The best shape of cluster for the t–Jz model on the stacked honeycomb lattice at n = 2/3

Spin-½ electrons move on an infinite three-dimensional lattice with sites A and B in each cell, and the operators c are projected so that no site is doubly occupied. Each cell's bonds, with the far end's cell offset in brackets, are of two types:
  α: A–B, B–A(1,0,0), B–A(0,1,0), with t = 1, Jz = 0.4
  β (between layers): A–A(0,0,1), B–B(0,0,1), with t = 0.5, Jz = 0.1
Each site has five bonds.

  H = Σ_bonds [−t T_ij + Jz(Sᶻ_i Sᶻ_j − (1/4) n_i n_j)],

with T_ij = Σ_σ (c†_iσ c_jσ + h.c.), n_i = n_i↑ + n_i↓ and S_i the spin at i. There are n = 2/3 electrons per site, or 4/3 per cell, with any magnetization, and e is the ground-state energy per site.

Which of these clusters of eight sites gives the highest lower bound on e? Sites are named by position, so B100 is site B of cell (1,0,0).
  (a) A003 B003 B004 A010 A011 A012 A013 A103
  (b) A001 B001 B002 B003 A010 A011 A100 A101
  (c) A000 B000 B001 B002 A010 B010 A101 A110
  (d) A011 B011 B100 B101 B102 A111 B111 A211
  (e) A010 B010 B011 B012 A020 B100 A110 B110
  (f) A011 B011 A021 B101 A110 A111 B111 A112
  (g) B000 B001 A010 B010 A011 A100 B100 A110
  (h) A010 B010 A011 B011 B100 B101 A110 A111
  (i) A000 B000 A001 B001 A010 A011 A100 A101

Bounds are rounded outwards (lower ones down, upper ones up). Gaps come from the printed numbers.

Averaging a ground state over the lattice's symmetries keeps its energy and gives equivalent terms equal means. All sites are equivalent. So if a cluster operator h has the same total coefficient, for each type of term, as one cell of H − μ Σ n_i, then 2e − (4/3)μ = ⟨h⟩, which is at least the lowest level λ of h over all sectors of particle number and Sᶻ. Each bound has its own best μ, and a cluster's means refer to a mixture of the lowest states of h with the right density. A cell has three α bonds and two β bonds, so with the sites numbered as listed, equal weights are:
cluster | bonds | shape | weight of a bond (α, β) | of a site
(a) | α 12 27 28, β 23 45 56 67 | tree | 1, 1/2 | 1/4
(b) | α 12 26 28, β 23 34 56 78 | tree | 1, 1/2 | 1/4
(c) | α 12 25 37 56 68, β 23 34 | tree | 3/5, 1 | 1/4
(d) | α 12 26 46 67 78, β 34 45 | tree | 3/5, 1 | 1/4
(e) | α 12 25 27 67 78, β 23 34 | tree | 3/5, 1 | 1/4
(f) | α 12 23 26 46 67, β 56 68 | tree | 3/5, 1 | 1/4
(g) | α 13 16 25 34 48 67 78, β 12 35 | 4-ring, 6-ring | 3/7, 1 | 1/4
(h) | α 12 27 34 48 57 68, β 13 24 56 78 | three 4-rings | 1/2, 1/2 | 1/4
(i) | α 12 25 27 34 46 48, β 13 24 56 78 | three 4-rings | 1/2, 1/2 | 1/4

Upper bounds come from trial states. Uncorrelated sites, filled at random, have energy −7/90. A Fermi sea with one fixed spin direction on each site (a net spin of 0.33 per site) gives e ≤ −0.7833. Separate rods holding 7/10 of the bonds, in matrix-product states of bond dimension 50, give e ≤ −0.7241. A gap is the distance from a lower bound to −0.7833, relative to the energy −7/90 + 0.7833 ≈ 0.7055 gained over the uncorrelated sites.

Each bound is at its best μ. N lists the particle numbers in one optimal mixture, with uncertified probabilities.
cluster | equal weights | optimized weights | gap | N | seconds
(a) | −1.2447 | −1.1121 | 47% | 5 (0.67), 6 (0.33) | 4
(b) | −1.2337 | −1.1104 | 46% | 5 (0.67), 6 (0.33) | 3
(c) | −1.2688 | −1.1838 | 57% | 5 (0.67), 6 (0.33) | 3
(d) | −1.2511 | −1.1627 | 54% | 5 (0.67), 6 (0.33) | 2
(e) | −1.2276 | −1.1053 | 46% | 5 (0.67), 6 (0.33) | 3
(f) | −1.1499 | −1.0396 | 36% | 4 (0.071), 5 (0.524), 6 (0.405) | 1
(g) | −1.1622 | −1.1179 | 47% | 5 (0.67), 6 (0.33) | 2
(h) | −1.1212 | −1.0846 | 43% | 5 (0.67), 6 (0.33) | 1
(i) | −1.1105 | −1.0474 | 37% | 5 (0.67), 6 (0.33) | 1

Cluster (f) is best after optimization, while with equal weights (i) is best. More bonds do not settle it: (h) has 10, against 7 in (f). Reweighting helps (a) most, by 0.1326.

The weights of (c), at μ = 1.37, round to
  h = −0.58 T_12 − 1.19 T_25 − 0.2 T_37 − 0.77 T_56 − 0.26 T_68 − 0.85 T_23 − 0.15 T_34 + 0.36 Sᶻ_1 Sᶻ_2 + 0.63 Sᶻ_2 Sᶻ_5 + 0.1 Sᶻ_3 Sᶻ_7 + 0.13 Sᶻ_5 Sᶻ_6 − 0.02 Sᶻ_6 Sᶻ_8 + 0.24 Sᶻ_2 Sᶻ_3 − 0.04 Sᶻ_3 Sᶻ_4 + 0.32 n_1 n_2 − 0.23 n_2 n_5 + 0.18 n_3 n_7 − 0.41 n_5 n_6 − 0.16 n_6 n_8 − 0.16 n_2 n_3 + 0.11 n_3 n_4 − 0.4 n_1 − 1.09 n_2 − 0.54 n_3 − 0.1 n_4 − 0.36 n_5 − 0.06 n_6 − 0.18 n_7 − 0.01 n_8.
With 0, 1, 2, … electrons the lowest levels are about 0.00, −2.43, −3.46, −3.96, −4.148, −4.195, −4.193, −4.07, −3.47. The proved minimum gives e ≥ [−4.1950 + 1.37 × 4/3]/2 ≥ −1.1842. A separate certificate, not shown, has less rounded coefficients, and its own minimum over all particle numbers gives −1.1838.

The weights of (i), at μ = 1.14, round to
  h = −3(T_12 + T_25 + T_27 + T_34 + T_46 + T_48)/6 − 0.32(T_13 + T_56 + T_78)/3 − 0.68 T_24 + 1.2(Sᶻ_1 Sᶻ_2 + Sᶻ_2 Sᶻ_5 + Sᶻ_2 Sᶻ_7 + Sᶻ_3 Sᶻ_4 + Sᶻ_4 Sᶻ_6 + Sᶻ_4 Sᶻ_8)/6 − 0.09(Sᶻ_1 Sᶻ_3 + Sᶻ_5 Sᶻ_6 + Sᶻ_7 Sᶻ_8)/3 + 0.29 Sᶻ_2 Sᶻ_4 − 0.3(n_1 n_2 + n_2 n_5 + n_2 n_7 + n_3 n_4 + n_4 n_6 + n_4 n_8)/6 − 0.01(n_1 n_3 + n_5 n_6 + n_7 n_8)/3 − 0.04 n_2 n_4 − 0.87(n_1 + n_3 + n_5 + n_6 + n_7 + n_8)/6 − 1.41(n_2 + n_4)/2.
The levels are about 0.00, −1.85, −2.92, −3.24, −3.46, −3.615, −3.614, −3.45, −2.98. The proved minimum gives e ≥ [−3.6151 + 1.14 × 4/3]/2 ≥ −1.0476. A separate certificate with less rounded coefficients gives −1.0474.

For (f), at μ = 0.9, h is the sum over rows of the coefficient times the average of the operators.
operators | equal share | mean at equal shares (uncertified) | optimized coefficient, rounded
T_ij on α bonds, total −3:
  T_12, T_23 | 2/5 | 0.67 | −0.34
  T_26 | 1/5 | 0.33 | −1.01
  T_46, T_67 | 2/5 | 0.58 | −1.65
Sᶻ_i Sᶻ_j on α bonds, total 1.2:
  Sᶻ_1 Sᶻ_2, Sᶻ_2 Sᶻ_3 | 2/5 | −0.06 | 0.02
  Sᶻ_2 Sᶻ_6 | 1/5 | −0.01 | 0.71
  Sᶻ_4 Sᶻ_6, Sᶻ_6 Sᶻ_7 | 2/5 | −0.04 | 0.47
n_i n_j on α bonds, total −0.3:
  n_1 n_2, n_2 n_3 | 2/5 | 0.29 | −0.28
  n_2 n_6 | 1/5 | 0.27 | 0.05
  n_4 n_6, n_6 n_7 | 2/5 | 0.26 | −0.07
n_i, total −1.8:
  n_1, n_3 | 1/4 | 0.73 | 0.17
  n_2 | 1/8 | 0.54 | −0.24
  n_4, n_7 | 1/4 | 0.60 | −0.31
  n_5, n_8 | 1/4 | 0.79 | −0.1
  n_6 | 1/8 | 0.54 | −1.32
The terms that leave no choice add −(T_56 + T_68)/2 + 0.2(Sᶻ_5 Sᶻ_6 + Sᶻ_6 Sᶻ_8)/2 − 0.05(n_5 n_6 + n_6 n_8)/2.
The levels are about 0.00, −2.54, −3.16, −3.272, −3.280, −3.280, −3.278, −3.20, −2.50. The proved minimum gives e ≥ [−3.2805 + 0.9 × 4/3]/2 ≥ −1.0403. A separate certificate with less rounded coefficients gives −1.0396. Equal weights let ⟨T_12⟩ exceed ⟨T_26⟩ by 0.34, and the optimum brings both to about 0.51.

The gap 0.2563 of (f) splits among the terms of H by the difference of their uncertified means:
term | coefficient per site | mean in the bound | in the best trial state | part of the gap
T_ij on α bonds | −1.5 | 0.5096 | 0.4081 | 0.152
T_ij on β bonds | −0.5 | 0.3585 | 0.2000 | 0.079
Sᶻ_i Sᶻ_j on α bonds | 0.6 | −0.0418 | 0.0000 | 0.025
Three smaller terms, not listed, make up −0.0005.

Two shapes can share H, each adding its own λ. Pairing (f) with (a), (b), (c), (d), (e), (g), (h) or (i) gains nothing at this precision.

Result: −1.0396 ≤ e ≤ −0.7833, a gap of 36%. The lower bound comes from the separate certificate for cluster (f).

With Jz set to zero, the optimized bounds become (a) −1.0168, (b) −1.0164, (c) −1.0810, (d) −1.0657, (e) −1.0135, (f) −0.9482, (g) −1.0182, (h) −0.9886 and (i) −0.9581, so the lead is unchanged.